Sturmian bounds for He₄H₅¹²⁺ as a centred tetrahedron with a larger concentric tetrahedron

Nucleus 1 (charge 1) is at the origin; nuclei 2–5 (charge 2) are 0.64 from the origin along (1,1,1), (1,−1,−1), (−1,1,−1) and (−1,−1,1); nuclei 6–9 (charge 1) are 1.28 from the origin along (1,1,1), (1,−1,−1), (−1,1,−1) and (−1,−1,1). They are held fixed. An electron in ℝ³, at distances r₁, …, r₉ from them, has H = −½Δ − 1/r₁ − 2/r₂ − 2/r₃ − 2/r₄ − 2/r₅ − 1/r₆ − 1/r₇ − 1/r₈ − 1/r₉ in atomic units. We enclose its ground energy E.

Bounds are rounded outwards (lower ones down, upper ones up), and the ratios Mv/v up for E's lower bound and down for its upper one. Gaps and percentages of −E come from the printed bounds.

The point group Td makes the sites within {2–5} and {6–9} equivalent. The table gives the distances Rᵢⱼ, the potential of the other charges Zⱼ, and ⟨H⟩ (rounded up) in each nucleus's own 1s orbital. Distances, overlaps and matrices are shown rounded, but used unrounded.
site | to 1 | to 2–5 | to 6–9 | Σ Zⱼ/Rᵢⱼ | 1s energy
1 | – | 0.64 (×4) | 1.28 (×4) | 15.6 | −9.87
2 | 0.64 | 1.05 (×3) | 0.64, 1.61 (×3) | 10.7 | −11.8
6 | 1.28 | 0.64, 1.61 (×3) | 2.09 (×3) | 9.07 | −7.54
Site 2 gives E ≤ −11.8, and merging all 13 units of charge gives E ≥ −84.5.

In the inner product of −½Δ + k²/2, k/rᵢ = Σₙ Pᵢₙ/n, where Pᵢₙ projects on the n² Sturmians of shell n about site i (hydrogen orbitals, all with exponent k). So H ≥ −k²/2 exactly when K = Σ ZᵢPᵢₙ/n is at most k (Birman–Schwinger). Past shell N, replacing 1/n by 1/(N+1) raises K and gives a lower bound on E, while replacing it by 0 gives an upper bound. As Σₙ Pᵢₙ = 1, either leaves a finite matrix.

For N = 1, K ≤ 6.5 + ½Σ ZᵢPᵢ₁, and that sum's nonzero eigenvalues are those of Mᵢⱼ = S(Rᵢⱼ)Zⱼ, with the overlap S(R) = (1+kR)e^(−kR). For a positive v, the top one lies between the least and greatest (Mv)ᵢ/vᵢ (Collatz–Wielandt). At k = 7.6, S(0.64) = 0.045, S(1.05) = 0.0032, S(1.28) = 0.00064 and the rest are under 0.0005. Here are M, with its columns summed over equivalent sites, and a v:
M | 1 | 2–5 | 6–9 | v | Mv/v
1 | 1 | 0.362 | 0.003 | 1 | 1.365
2 | 0.045 | 2.019 | 0.045 | 1 | 2.110
6 | 0.001 | 0.091 | 1.000 | 1 | 1.092
So K ≤ 6.5 + 2.110/2 ≤ 7.6, and E ≥ −28.88.
For the upper bound, K ≥ Σ ZᵢPᵢ₁. At k = 3.35, S(0.64) = 0.368, S(1.05) = 0.136, S(1.28) = 0.073, S(1.61) = 0.029 and S(2.09) = 0.0073. Here are M, with its columns summed over equivalent sites, and a v:
M | 1 | 2–5 | 6–9 | v | Mv/v
1 | 1 | 2.947 | 0.290 | 5 | 3.416
2 | 0.368 | 2.815 | 0.455 | 4 | 3.389
6 | 0.073 | 0.911 | 1.022 | 1 | 5.028
So K reaches 3.389 ≥ 3.35, and E ≤ −5.61125.

More shells, with k tuned, give these bounds in interval arithmetic. Only functions invariant under Td are needed, as the ground state is positive.
N | functions | tail 13/(N+1) | lower | upper | gap/(−E) | time
1 | 3 | 13/2 | −28.3 | −5.7 | 158% | 20 ms
2 | 8 | 13/3 | −17.5 | −9.0 | 59% | 30 ms
3 | 15 | 13/4 | −15.1 | −11.7 | 24% | 20 ms
4 | 27 | 13/5 | −14.6 | −13.1 | 10% | 20 ms
6 | 65 | 13/7 | −14.38 | −14.21 | 1.2% | 30 ms
8 | 128 | 13/9 | −14.351 | −14.292 | 0.41% | 50 ms
12 | 350 | 1 | −14.337 | −14.318 | 0.13% | 0.2 s
16 | 743 | 13/17 | −14.3330 | −14.3251 | 0.055% | 1.2 s
20 | 1354 | 13/21 | −14.3317 | −14.3274 | 0.030% | 4.7 s
From N = 12 to 20 the gap falls like N^−2.9. The upper bound passes site 2's −11.8 by N = 4. An uncertified Ritz calculation in 423 Gaussians gives −14.3300.

A cut only misprices the weight beyond it. Here, uncertified, are the N = 20 trial state's weights ⟨Pᵢₙ⟩ in percent, the Gaussians' ⟨1/rᵢ⟩ = −∂E/∂Zᵢ, and the same derivative of the N = 2 lower bound.
site | n=1 | 2 | 3 | 4 | 5 | 6 | 7 | n>7 | ⟨1/rᵢ⟩ | at N=2
1 | 42.7 | 43.6 | 9.8 | 2.7 | 0.5 | 0.2 | 0.1 | 0.4 | 2.24 | 2.50
2 | 15.3 | 28.5 | 35.1 | 17.3 | 1.4 | 0.9 | 0.4 | 1.1 | 1.51 | 2.44
6 | 0.6 | 4.4 | 15.8 | 28.9 | 29.5 | 14.7 | 2.4 | 3.7 | 0.796 | 1.67
So ⟨−½Δ⟩ ≈ −14.33 + 2.24 + 8×1.51 + 4×0.796 ≈ 3.2. Cutting only some sites from 16 shells to 2 drops the lower bound from −14.34 to −15.85 for {6–9} (11% of −E), −15.13 for {2–5} (5.5%) and −14.35 for {1} (0.070%).